Ground-state conditions on ⟨Z⟩ for the spin-1/2 XXZ model in a field on the tungsten carbide net, Δ = 2, h = 4

Spins 1/2 with Pauli matrices X, Y, Z sit on the infinite tungsten carbide net (trigonal-prismatic sites). Its 3D cell has two sites (A1, A2), and A2(−1,0,0) is A2 shifted by (−1,0,0) cells. Each cell's six bonds are equivalent, with J = 1: A1–A2, A1–A2(−1,0,0), A1–A2(0,1,0), A1–A2(0,0,1), A1–A2(−1,0,1), A1–A2(0,1,1).
H = Σ J (XᵢXⱼ + YᵢYⱼ + Δ ZᵢZⱼ) − h Σ Zᵢ counts each bond once, with Δ = 2 and h = 4. Bound m, the mean of ⟨Z⟩ over the sites, from both sides, for every periodic state that has the least energy per site, e.

Bounds and ranges are rounded outwards (lower ends down, upper ends up). Widths and percentages come from the printed numbers.

Let t be the mean of ⟨XX + YY⟩ over the bonds, z that of ⟨ZZ⟩ over the bonds and m that of ⟨Z⟩ over the sites. Then e = 3t + 6z − 4m. Averaged over spin rotations about z, a bond has ⟨XX⟩ = ⟨YY⟩ = t/2. A ground state is stationary, ⟨[H, O]⟩ = 0 for any local O. It is also stable, ⟨P†[H, P]⟩ ≥ 0, as no local operator P can lower its energy (Bratteli–Kishimoto–Robinson). Both conditions are linear in the state, so they survive averaging over symmetries.

Call A1 site 0 and its neighbours A2, A2(−1,0,0), A2(0,1,0), A2(0,0,1), A2(−1,0,1), A2(0,1,1) sites 1 to 6. Then
  [H, X₀]/2i = −4Y₀ + 2Y₀Z₁ + 2Y₀Z₂ + 2Y₀Z₃ + 2Y₀Z₄ + 2Y₀Z₅ + 2Y₀Z₆ − Z₀Y₁ − Z₀Y₂ − Z₀Y₃ − Z₀Y₄ − Z₀Y₅ − Z₀Y₆
  [H, Y₀]/2i = 4X₀ − 2X₀Z₁ − 2X₀Z₂ − 2X₀Z₃ − 2X₀Z₄ − 2X₀Z₅ − 2X₀Z₆ + Z₀X₁ + Z₀X₂ + Z₀X₃ + Z₀X₄ + Z₀X₅ + Z₀X₆
For P = aX₀ + ibY₀, stability reads a²(4m − 12z − 3t) + 2ab(−4 + 12m) + b²(4m − 12z − 3t) ≥ 0 for all real a and b. In particular a = ±b gives 32m − 24z − 6t − 8 ≥ 0 and −16m − 24z − 6t + 8 ≥ 0.

Any state bounds e from above. These repeat a unit along the given cell vectors, perhaps with commuting or disjoint gates on top, so that interval arithmetic can evaluate them on the infinite lattice.
optimized unit | repeated by | e ≤
two unentangled spins | (1,0,0) (0,1,0) (0,0,1) | −6 + 10⁻⁶
two spins with 6 commuting gates exp(−iθSᶻSᶻ), one a bond, in local axes | (1,0,0) (0,1,0) (0,0,1) | −6.2914
one 16-site cluster | (2,2,0) (1,−1,0) (0,1,2) | −6.1622
one 16-site cluster joined by four 4-site gates | (2,2,0) (1,−1,0) (0,1,2) | −6.2410

The matrix ⟨P†Q⟩ over any list of operators is positive semidefinite in every state. A ground state averaged over symmetries keeps its energy, so entries can be equated under translations and 24 point operations, and many vanish or coincide by spin symmetries and time reversal. Optimizing over the remaining entries, or moments, is a semidefinite program, whose dual certificate is verified in interval arithmetic. The list is centred on A1, with 1 included, and reach is the sum of an operator's sites' distances from the centre, in bonds. This positivity uses X, Y, Z to reach 2 (81); H's own bond strings to reach 1 (18); other Pauli strings on bonds to reach 1 (36); products of spins two steps apart to reach 2 (315). Stability uses X, Y, Z to reach 2 (81); bond strings to reach 1 (54). The equations come from those short products O of two listed operators whose commutator needs no new moment. Each row minimizes and maximizes m, and also e where no trial energy is assumed.
row | constraints | moments | equations | m | width, of the possible 2 | e | seconds for m
1 | positivity, and e at most the unentangled state's | 482 | 0 | −0.034 to 0.104 | 6.9% | ≥ −6.3501 | 3
2 | positivity, and e at most the best trial state's | 482 | 0 | −0.007 to 0.027 | 1.7% | ≥ −6.3501 | 4
3 | positivity and stationarity, with no trial state | 482 | 3 | −1.000 to 1.000 | 100% | −6.3501 to 10.0001 | 3
4 | row 3, and stability for P on one site | 482 | 3 | −0.226 to 0.546 | 39% | −6.3501 to −0.6666 | 3
5 | row 3, and stability for sums of one-site operators | 568 | 6 | −0.209 to 0.501 | 36% | −6.3501 to −0.7669 | 3
6 | row 5, with bond strings in those sums | 902 | 30 | −0.192 to 0.476 | 33% | −6.3500 to −1.5692 | 3
7 | row 6 without stationarity | 902 | 0 | −0.192 to 0.476 | 33% | −6.3501 to −1.5692 | 4
8 | row 6, and e at most the best trial state's | 902 | 30 | −0.007 to 0.023 | 1.5% | ≥ −6.3500 | 5
9 | row 8 with longer lists | 2582 | 83 | −0.006 to 0.019 | 1.3% | ≥ −6.3340 | 28

Row 9 takes X, Y, Z to reach 3 (207); H's own bond strings to reach 3 (108) for positivity and X, Y, Z to reach 3 (207) for stability. The trial energy alone (row 2) leaves a window of 0.034, stability and stationarity alone (row 6) leave 0.668, and together (row 8) they leave 0.03. With no wavefunction at all, the conditions prove e ≤ −1.5692, which is weaker than even the unentangled state.

The rows' certificates aren't printed. Row 9 gives the best lower bound on e, and a trial state the best upper one. So −6.3340 ≤ e ≤ −6.2914, which is 0.2914 to 0.3340 below the unentangled state's −6. Diagonalizing 16 sites with periods (2,0,0) (1,2,0) (0,0,2) gives an uncertified −6.3151.
The result is −0.006 ≤ m ≤ 0.019, from row 9. The unentangled state has 0.000, and the best trial state has 0.000. Row 8 also bounds other symmetry-averaged means:
mean | proved range
t | −0.325 to −0.188
z | −0.955 to −0.879
XX on A1–A1(1,0,0) (2 steps apart) | −0.007 to 0.055
XX on A1–A1(0,0,1) (2 steps apart) | −0.010 to 0.065
XX on A1–A2(1,1,0) (3 steps apart) | −0.122 to 0.083
XX on A1–A2(1,0,0) (3 steps apart) | −0.124 to 0.090

At other fields, row 6 needs no trial state to give:
h | m | e | width of e's range, relative to its lower end
1 | −0.288 to 0.361 | −6.3457 to −1.1302 | 82%
2 | −0.254 to 0.398 | −6.3465 to −1.1942 | 81%
3 | −0.223 to 0.436 | −6.3479 to −1.3434 | 79%
5 | −0.151 to 0.518 | −6.3529 to −1.8705 | 71%
6 | −0.110 to 0.561 | −6.3571 to −2.2500 | 65%
8 | −0.049 to 0.649 | −6.3827 to −3.2576 | 49%